Bazley's bounds for two anyons with statistics parameter 1/2 in a trap, with inverse-quartic repulsion

Two anyons in a plane gain the phase exp(iπα), α = 1/2, on exchange, and their wavefunction vanishes at contact. They have H = ½(p₁² + p₂² + r₁² + r₂²) + V in oscillator units, with V = 8/r⁴ at distance r. E is the lowest level with relative angular momentum α and an unexcited centre of mass.

Bounds are rounded outwards (lower ones down, upper ones up). Gaps come from the printed numbers.

Write the state as f(r) times the free r^(1/2) exp(−r²/4). On f, H = 5/2 + K + V, and means ⟨…⟩ have the weight r² exp(−r²/2). Here Krᵏ = k rᵏ − k(k + 1) rᵏ⁻², so Kr² = −6 + 2r². ⟨Krᵏ⟩ = 0 gives ⟨r²⟩ = 3, ⟨r⁴⟩ = 15, ⟨r⁶⟩ = 105 and ⟨r⁸⟩ = 945.

K has eigenfunctions f₀ = 1 and f₁ = 1 − (1/3)r², at 0 and 2, and ⟨f₁²⟩ = ⟨1 − (2/3)r² + (1/9)r⁴⟩ = 1 − 2 + 5/3 = 2/3. If P projects on the first n, Schwarz's inequality gives Bazley's V ≥ P(PV⁻¹P)⁻¹P. K plus this smaller operator is an n × n matrix with all other levels untouched, so its levels are lower bounds. V⁻¹ = r⁴/8 needs
⟨f₀|r⁴|f₀⟩ = ⟨r⁴⟩ = 15
⟨f₀|r⁴|f₁⟩ = ⟨r⁴ − (1/3)r⁶⟩ = 15 − 35 = −20
⟨f₁|r⁴|f₁⟩ = ⟨r⁴ − (2/3)r⁶ + (1/9)r⁸⟩ = 15 − 70 + 105 = 50.
Normalized, V⁻¹ ≈ [[1.875, −3.062], [−3.062, 9.375]], which is inverted before rounding.
n = 1 gives the level 8/15 ≈ 0.533 < 2, so E − 5/2 ≥ 0.533.
For n = 2, inverting and adding K gives [[1.1429, 0.3733], [0.3733, 2.2286]], with lowest eigenvalue 1.68575 − √(0.54285² + 0.3733²) ≈ 1.027 < 4, so E − 5/2 ≥ 1.026.

Against the weight's r², ⟨r⁻⁴⟩ diverges, so first-order theory gives no upper bound. Here are the bounds on E − 5/2, with gaps relative to V's shift of this level, about 1.28.
n | lower | below the final upper bound
1 | 0.533 | 58%
2 | 1.026 | 20%
4 | 1.258 | 1.7%
8 | 1.2741 | 0.43%
16 | 1.2765 | 0.24%
32 | 1.27926 | 0.022%
The last step divides the gap by 0.24/0.022 ≈ 11. Inner projections and Rayleigh–Ritz on 24 powers of r, odd ones included and the trial ones starting at r (0.24 s), give 1.2795407 ≤ E − 5/2 ≤ 1.2795420. Altogether 3.7795407 ≤ E ≤ 3.7795420.